Saturation field of competing exchange on a five-coordinated tetragonal net, J = (1, 1, −1)

Spins 1/2 sit on an infinite five-coordinated tetragonal net. Its 3D cell has four sites (A1 to A4), and A3(0,1,1) is A3 shifted by (0,1,1) cells. Each cell's ten bonds form three symmetry classes:
class 1, J₁ = 1: A1–A3(0,1,1), A1–A4(0,1,−1), A2–A3, A2–A4 (making chains)
class 2, J₂ = 1: A1–A2(−1,0,0), A3–A4(−1,1,0) (making dimers)
class 3, J₃ = −1: A1–A2, A1–A2(0,0,−1), A3–A4(−1,0,0), A3–A4(−1,0,−1) (making chains)
H = Σ J Sᵢ·Sⱼ − h Σ Sᶻᵢ counts each bond once, with ħ = 1. Bound h*, the least h at which the fully polarized state is a ground state.

Bounds are rounded outwards (lower ones down, upper ones up), and a tiny safety margin can shift even round values. Gaps and percentages come from the printed bounds.

Let p₁, p₂, p₃ average the singlet projector Π = 1/4 − S·S by class, and n average ν = 1/2 − Sᶻ. A cell's energy exceeds the polarized state's by −4p₁ − 2p₂ + 4p₃ + 4hn. Since 0 ≤ Πᵢⱼ ≤ νᵢ + νⱼ, and the antiferromagnetic couplings sum to 3 at A1, h* ≤ 3.

Give a magnon, or one flipped spin, the amplitudes u = 2, −2, 5, 5 on A1, A2, A3, A4, changing sign with each step along the second axis. A bond's Π is then (Δu)²/2, and by class Σ(Δu)² is 4 × 7² = 196, 4² + 10² = 116 and 2 × 4² = 32. So h* ≥ (196 + 116 − 32)/(2 × 58) = 70/29 > 2.413.

Each of these optimized states lies below the polarized one for h under its entry, by interval arithmetic.
state | h* ≥
one magnon, with Bloch phases (0°, 180°, 0°) per cell | 2.414
16 unentangled spins, repeated by (2,0,−1) (0,2,1) (0,0,1), with n = 0.07 | 2.256
one 16-site cluster, repeated by (1,0,0) (1,0,−2) (0,2,1), with n = 0.09 | 2.260
one 16-site cluster joined by four 4-site gates, repeated by (1,0,0) (1,0,−2) (0,2,1), with n = 0.10 | 2.265
A search for compact bound states of two, three or four magnons found none that beats one magnon.

Spread the coefficients of −4p₁ − 2p₂ + 4p₃ + 4hn over a cluster to make an operator W, perhaps with added terms whose weights cancel over equivalent places. If W ≥ 0, then summing its symmetry copies shows that no state lies below the polarized one, so h* ≤ h. Here are six of 50 clusters tried with tuned weights, each the best trade-off of bound and simplicity in its size range, except IV, picked as a weaker contrast:
I, a pentagon with one of its 15 neighbours: A1, A2, A3, A4(−1,0,0), A2(−1,0,0), A4(−1,1,0)
II, a class-2 bond with four of its eight neighbours and two further sites: A1, A2(−1,0,0), A2, A1(−1,0,1), A4(−1,0,0), A3(0,1,1), A3, A4(−1,1,0)
III, a class-2 bond with six of its eight neighbours and two further sites: A1, A2(−1,0,0), A2, A1(−1,0,1), A4(−1,0,0), A3(0,1,1), A3, A4(−1,1,0), A3(−1,0,0), A4(0,1,−1)
IV, a hexagon with four of its 18 neighbours: A1, A2, A1(1,0,0), A2(1,0,−1), A3(1,0,−1), A4(0,1,−1), A2(0,0,−1), A1(1,0,−1), A4(0,0,−2), A3(1,1,−1)
V, a class-2 bond with its eight neighbours and two further sites: A1, A2(−1,0,0), A1(−1,0,0), A2(0,0,−1), A2, A1(−1,0,1), A4(−1,0,0), A3(0,1,1), A3, A4(−1,1,0), A3(−1,0,0), A4(0,1,−1)
VI, a class-2 bond with its eight neighbours and four further sites: A1, A2(−1,0,0), A1(−1,0,0), A2(0,0,−1), A2, A1(−1,0,1), A4(−1,0,0), A3(0,1,1), A3, A4(−1,1,0), A3(−1,0,0), A4(0,1,−1), A3(0,0,−1), A4(−1,1,−1)
The table has the best h at which a search by Newton's method certified each, to 0.001, with the number of free weights in brackets.
cluster | sites | equal weights | tuned weights | added pair terms | added three-site terms | gap relative to 2.414 | seconds
I | 6 | 3.371 | 2.529 (8) | 2.476 (24) | 2.476 (60) | 2.6% | 1
II | 8 | 2.766 | 2.475 (1) | none free | none free | 2.5% | 1
III | 10 | 3.706 | 2.465 (8) | 2.464 (26) | 2.464 (82) | 2.1% | 4
IV | 10 | 5.057 | 3.001 (8) | 2.483 (22) | 2.480 (34) | 2.7% | 8
V | 12 | 4.027 | 2.464 (10) | 2.447 (34) | not run | 1.4% | 12
VI | 14 | 3.532 | 2.464 (13) | 2.438 (49) | not run | 0.99% | 56

At h = 2.47, number the sites of III from 1 to 10 and share out these weights evenly:
Π, class 1, total −4: −2 over 1–6, 2–5; −0.1 over 1–10, 2–9; −1.9 over 3–7, 4–8
Π, class 2, total −2: −1 over 1–2; −1 over 7–8
Π, class 3, total 4: 2 over 1–3, 2–4; 2 over 5–7, 6–8
ν, total 9.88: 3.5 over 1, 2; 1.4 over 3, 4; 1.48 over 5, 6; 3.4 over 7, 8; 0.1 over 9, 10
With 1 to 6 flipped spins, W's lowest levels are 0.0050, 0.00018, 0.036, 0.078, 0.41, 0.78, and no other sector of flipped spins goes below the least of them. Interval Cholesky factorization proves W ≥ 0.00017 outside the polarized state, where it vanishes, so h* ≤ 2.47. The table's 2.465 comes from a separate certificate at that h, with the weights tuned to seven decimals.

The best upper bound is the table's entry for VI with added pair terms, whose certificate isn't printed. So 2.414 ≤ h* ≤ 2.438. Cluster VI closes 96% of the distance from 3 to 2.414. No state tried beats the single magnon's 2.414, but the bounds leave room for one.